Effective mass along ∇x from the ground state's density, in a body-centred orthorhombic lattice with space group Ibam

In the infinite continuum, H = −∇² + (∇²√ρ)/√ρ has ground state √ρ, where

ρ = 1 + 0.5 C₁ + 0.8 C₂
C₁ = cos x cos y
C₂ = sin x sin 2y cos z

The coordinates are the phases of the reciprocal basis vectors, in which ∇² = ∂x² + 1.5∂y² + 2∂z². For small k along ∇x the lowest band is φ|k|². Bound φ = m/m*, which is also a mean-field condensate's superfluid fraction at this density.

Bounds are rounded outwards (lower ones down, upper ones up). Percentages come from the printed numbers.

For periodic u, the state √ρ exp(iκ(x + u)) has energy κ²J, where J = ⟨ρ|∇(x + u)|²⟩ is a mean over the cell. The best u is exact to order κ², so φ = min J. Subdividing the cell proves 0.12 ≤ ρ ≤ 1.88, so φ ≥ 0.12. By Cauchy–Schwarz, any conserved current also gives a lower bound. A uniform one gives φ ≥ 1/⟨1/ρ⟩ ≥ 0.81, and straight streamlines (Leggett) the mean of each line's harmonic mean, φ ≥ 0.83. At fixed x, ρ averages to 1, so no u(x) improves on φ ≤ 1.

Any u has a residual r = ∇·ρ∇(x + u), and correcting it would lower J by exactly ⟨r (−∇·ρ∇)⁻¹ r⟩. Replacing ρ there by its extremes puts the minimum between J − R/0.12 and J − R/1.88, where R = ⟨r (−∇²)⁻¹ r⟩. These eleven waves are needed, with −∇²f = tf:

wave | t | mean square
f₁ = sin x cos y | 2.5 | 1/4
f₂ = cos x sin 2y cos z | 9 | 1/8
f₃ = sin y cos z | 3.5 | 1/4
f₄ = sin 2x | 4 | 1/2
f₅ = cos 2x sin y cos z | 7.5 | 1/8
f₆ = sin 2x cos 2y | 10 | 1/4
f₇ = sin 2x cos 2z | 12 | 1/4
f₈ = sin 3y cos z | 15.5 | 1/4
f₉ = cos 2x sin 3y cos z | 19.5 | 1/8
f₁₀ = sin 2x cos 4y | 28 | 1/4
f₁₁ = sin 2x cos 4y cos 2z | 36 | 1/8

∇x·∇C₁ = −f₁ and ∇x·∇C₂ = f₂. So u = 0 has r = −0.5 f₁ + 0.8 f₂ and R = 0.5²×(1/4)/2.5 + 0.8²×(1/8)/9 ≈ 0.03389, giving 0.717 ≤ φ ≤ 0.982, which gains nothing from below. Next vary u in f₁ and f₂.

−∇·(C₁∇f₁) = (1/2) f₄ + (5/4) f₆
−∇·(C₂∇f₁) = −(3/8) f₃ − (1/8) f₅ + (9/8) f₈ − (13/8) f₉
−∇·(C₁∇f₂) = (5/4) f₃ + (7/4) f₅ + (11/4) f₈ + (13/4) f₉
−∇·(C₂∇f₂) = (1/4) f₄ + (3/4) f₇ − (7/4) f₁₀ − (9/4) f₁₁

With coefficients c₁ and c₂, J = 1 + 0.25 c₁ − 0.2 c₂ + 0.625 c₁² + 1.125 c₂². Near its minimum, u = −0.2 f₁ + 0.09 f₂ has J ≈ 0.9661 and
r = −0.01 f₂ − 0.11625 f₃ + 0.032 f₄ − 0.09875 f₅ + 0.125 f₆ − 0.054 f₇ + 0.05625 f₈ − 0.40625 f₉ + 0.126 f₁₀ + 0.162 f₁₁.
Then R ≈ 0.00305 (its largest parts being 35% from f₉, 32% from f₃ and 13% from f₆), so 0.940 ≤ φ ≤ 0.965. The best u has the symmetry of ∇x·∇ρ, and all such waves up to a cutoff give:

symmetrized waves in u | J ≤ | φ ≥ | φ ≤ | width/(1 − φ) | time
5 with t ≤ 9 | 0.965 | 0.948 | 0.964 | 42% | 7 ms
11 with t ≤ 15.5 | 0.965 | 0.951 | 0.964 | 34% | 0.7 ms
25 with t ≤ 26.5 | 0.9630 | 0.9591 | 0.9627 | 9.6% | 0.7 ms
56 with t ≤ 46.5 | 0.96243 | 0.96177 | 0.96239 | 1.6% | 24 ms
124 with t ≤ 81 | 0.96234 | 0.96220 | 0.96233 | 0.34% | 22 ms
276 with t ≤ 139.5 | 0.962311 | 0.962289 | 0.962309 | 0.053% | 27 ms
562 with t ≤ 228 | 0.9623066 | 0.9623031 | 0.9623063 | 0.0085% | 61 ms

So 1.0391701 ≤ m*/m ≤ 1.0391737. The table's percentages take 1 − φ as 0.0376937. Second order in ρ − 1 gives 1 − 0.03389, which is provably too high, by about 10% of 1 − φ. Along ∇y, φ lies in [0.8977, 0.8978], so that direction is heavier. Along ∇z, φ lies in [0.9806, 0.9807], so that direction is lighter.

Changing the modulation gives:

ρ | second order | certified φ
1 + 0.25 C₁ + 0.4 C₂ | 0.9915 | [0.9913, 0.9914]
1 + 0.8 C₂ | 0.9911 | [0.9907, 0.9908]
1 + 0.5 C₁ | 0.9750 | [0.9742, 0.9743]